The best shape of cluster for the ionic Hubbard model on the Lieb lattice at n = 1

Spin-½ electrons move on an infinite two-dimensional lattice with sites A, B and C in each cell. Each cell's bonds, with the far end's cell offset in brackets, are A–B, A–C, B–A(1,0), C–A(0,1). Coordination numbers are 4 for A, and 2 for B and C.

  H = −Σ_bonds t T_ij + Σ_sites [(U/2) q_i² + ε q_i],

with T_ij = Σ_σ (c†_iσ c_jσ + h.c.) and q_i = n_i − 1. Here t = 1 and U = 8; ε = −3 on A; ε = 3 on B and C. There is n = 1 electron per site, and e is the ground-state energy per site.

Which of these clusters of seven sites gives the highest lower bound on e? Sites are named by position, so B10 is site B of cell (1,0).
  (a) A01 B01 A10 C10 A11 B11 A21
  (b) A01 B01 C01 A02 C10 A11 C11
  (c) A01 B01 C01 C10 A11 C11 A12
  (d) A01 B01 C01 C10 A11 B11 C11
  (e) A00 B00 C00 A01 B01 A10 A11
  (f) A01 B01 A10 C10 A11 B11 C11
  (g) A00 B00 C00 A01 B01 A10 C10
  (h) B00 B01 A10 B10 C10 A11 B11

Bounds are rounded outwards (lower ones down, upper ones up). Gaps come from the printed numbers.

Averaging a ground state over the lattice's symmetries keeps its energy and gives equivalent terms equal means. The equivalent sites are B ~ C. So if a cluster operator h has the same total coefficient, for each type of term, as one cell of H − μ Σ q_i, then 3e = ⟨h⟩, which is at least the lowest level λ of h over all sectors of particle number and Sᶻ. Each bound has its own best μ, and a cluster's means refer to a mixture of the lowest states of h with the right density. A cell has four bonds, so with the sites numbered as listed, equal weights are:
cluster | bonds | shape | weight of a bond | of a site (A, B)
(a) | 12 25 34 45 56 67 | tree | 2/3 | 1/4, 2/3
(b) | 12 13 26 34 56 67 | tree | 2/3 | 1/3, 1/2
(c) | 12 13 25 45 56 67 | tree | 2/3 | 1/3, 1/2
(d) | 12 13 25 45 56 57 | tree | 2/3 | 1/2, 2/5
(e) | 12 13 26 34 45 57 | path | 2/3 | 1/4, 2/3
(f) | 12 25 34 45 56 57 | tree | 2/3 | 1/3, 1/2
(g) | 12 13 26 34 45 67 | path | 2/3 | 1/3, 1/2
(h) | 13 26 34 35 56 67 | tree | 2/3 | 1/2, 2/5

Upper bounds come from trial states. Uncorrelated sites, filled at random so as to minimize just the on-site terms, have energy 0. A Hartree–Fock state (local spins up to 0.42, a net spin of 0.17 per site) gives e ≤ −0.5143. Separate strips holding 15/16 of the bonds, in matrix-product states of bond dimension 120, give e ≤ −0.5334. A gap is the distance from a lower bound to −0.5334, relative to the energy 0.5334 gained over the uncorrelated sites.

Each bound is at its best μ. N lists the particle numbers in one optimal mixture, with uncertified probabilities.
cluster | equal weights | optimized weights | gap | N | seconds
(a) | −0.9327 | −0.7637 | 43% | 7 (0.16), 8 (0.84) | 1
(b) | −0.8834 | −0.7889 | 48% | 7 (0.69), 8 (0.31) | 1
(c) | −0.8856 | −0.7696 | 44% | 7 (0.68), 8 (0.32) | 3
(d) | −0.7955 | −0.6779 | 27% | 6 (0.155), 7 (0.830), 8 (0.015) | 2
(e) | −0.9334 | −0.8576 | 61% | 7 (0.07), 8 (0.93) | 1
(f) | −0.8659 | −0.6710 | 26% | 6 (0.04), 7 (0.77), 8 (0.04), 9 (0.15) | 1
(g) | −0.8999 | −0.8473 | 59% | 7 (0.65), 8 (0.35) | 1
(h) | −0.8033 | −0.7610 | 43% | 6 (0.16), 7 (0.84) | 1

Cluster (f) is best after optimization, while with equal weights (d) is best. Reweighting helps (f) most, by 0.1949.

The weights of (e), at μ = 0.93, round to
  h = −1.41(T_12 + T_45)/2 − 2.21(T_13 + T_34)/2 − 0.38(T_26 + T_57)/2 + 3.87(q_1² + q_4²)/2 + 0.13(q_6² + q_7²)/2 + 3.35(q_2² + q_5²)/2 + 4.65 q_3² − 3.93(q_1 + q_4)/2 + 1.73(q_2 + q_5)/2 + 2.41 q_3.
With 0, 1, 2, … electrons the lowest levels are about 11.79, 6.86, 2.56, −0.12, −1.66, −2.35, −2.50, −2.573, −2.573, −2.42, −2.01, −0.72, 1.98, 4.82, 12.21. The proved minimum gives e ≥ −2.5727/3 ≥ −0.8576.

The weights of (d), at μ = −0.15, round to
  h = −0.21 T_12 − 0.01 T_13 − 1.11 T_25 − 2.67(T_45 + T_56 + T_57)/3 − 0.08 q_1² + 4.08 q_5² + 3.24 q_2² + 0.03 q_3² + 4.73(q_4² + q_6² + q_7²)/3 − 0.02 q_1 − 2.83 q_5 + 2.09 q_2 + 0.01 q_3 + 4.2(q_4 + q_6 + q_7)/3.
The levels are about 8.55, 1.12, −1.40, −1.95, −1.995, −2.022, −2.036, −2.034, −2.037, −1.995, −0.20, 2.59, 5.78, 9.77, 15.45. The proved minimum gives e ≥ −2.0366/3 ≥ −0.6789. A separate certificate, not shown, has less rounded coefficients, and its own minimum over all particle numbers gives −0.6779.

For (f), at μ = 0.1, h is the sum over rows of the coefficient times the average of the operators.
operators | equal share | mean at equal shares (uncertified) | optimized coefficient, rounded
T_ij, total −4:
  T_12, T_34 | 1/3 | 1.38 | −0.34
  T_25, T_45 | 1/3 | 0.65 | −2.02
  T_56, T_57 | 1/3 | 0.82 | −1.64
q_i² on A, total 4:
  q_1², q_3² | 2/3 | 0.34 | −0.12
  q_5² | 1/3 | 0.39 | 4.12
q_i² on B and C, total 8:
  q_2², q_4² | 1/2 | 0.28 | 5.38
  q_6², q_7² | 1/2 | 0.13 | 2.62
q_i on A, total −3.1:
  q_1, q_3 | 2/3 | 0.31 | −0.03
  q_5 | 1/3 | 0.31 | −3.07
q_i on B and C, total 5.8:
  q_2, q_4 | 1/2 | −0.21 | 3.52
  q_6, q_7 | 1/2 | −0.09 | 2.28
The levels are about 9.30, 1.63, −0.93, −1.65, −1.96, −2.013, −2.014, −2.017, −2.015, −2.018, −0.42, 2.01, 5.08, 9.66, 14.70. The proved minimum gives e ≥ −2.0179/3 ≥ −0.6727. A separate certificate with less rounded coefficients gives −0.6710. Equal weights let ⟨T_12⟩ exceed ⟨T_25⟩ by 0.73, and the optimum brings both to about 0.76.

The gap 0.1376 of (f) splits among the terms of H by the difference of their uncertified means:
term | coefficient per site | mean in the bound | in the best trial state | part of the gap
T_ij | −4/3 | 0.7629 | 0.6086 | 0.206
q_i² on A | 4/3 | 0.3410 | 0.2896 | −0.069
q_i² on B and C | 8/3 | 0.1747 | 0.1519 | −0.061
q_i on A | −1 | 0.2871 | 0.2566 | 0.031
q_i on B and C | 2 | −0.1436 | −0.1283 | 0.031

Two shapes can share H, each adding its own λ. Pairing (f) with (a), (b), (c), (d), (e), (g) or (h) gains nothing at this precision.

Result: −0.6710 ≤ e ≤ −0.5334, a gap of 26%. The lower bound comes from the separate certificate for cluster (f). The best mean-field energy found, −0.5143, is too high by 0.0191 to 0.1567.

With U tripled, the optimized bounds become (a) −0.1804, (b) −0.1901, (c) −0.1863, (d) −0.1615, (e) −0.2142, (f) −0.1567, (g) −0.2160 and (h) −0.1855, so the lead is unchanged.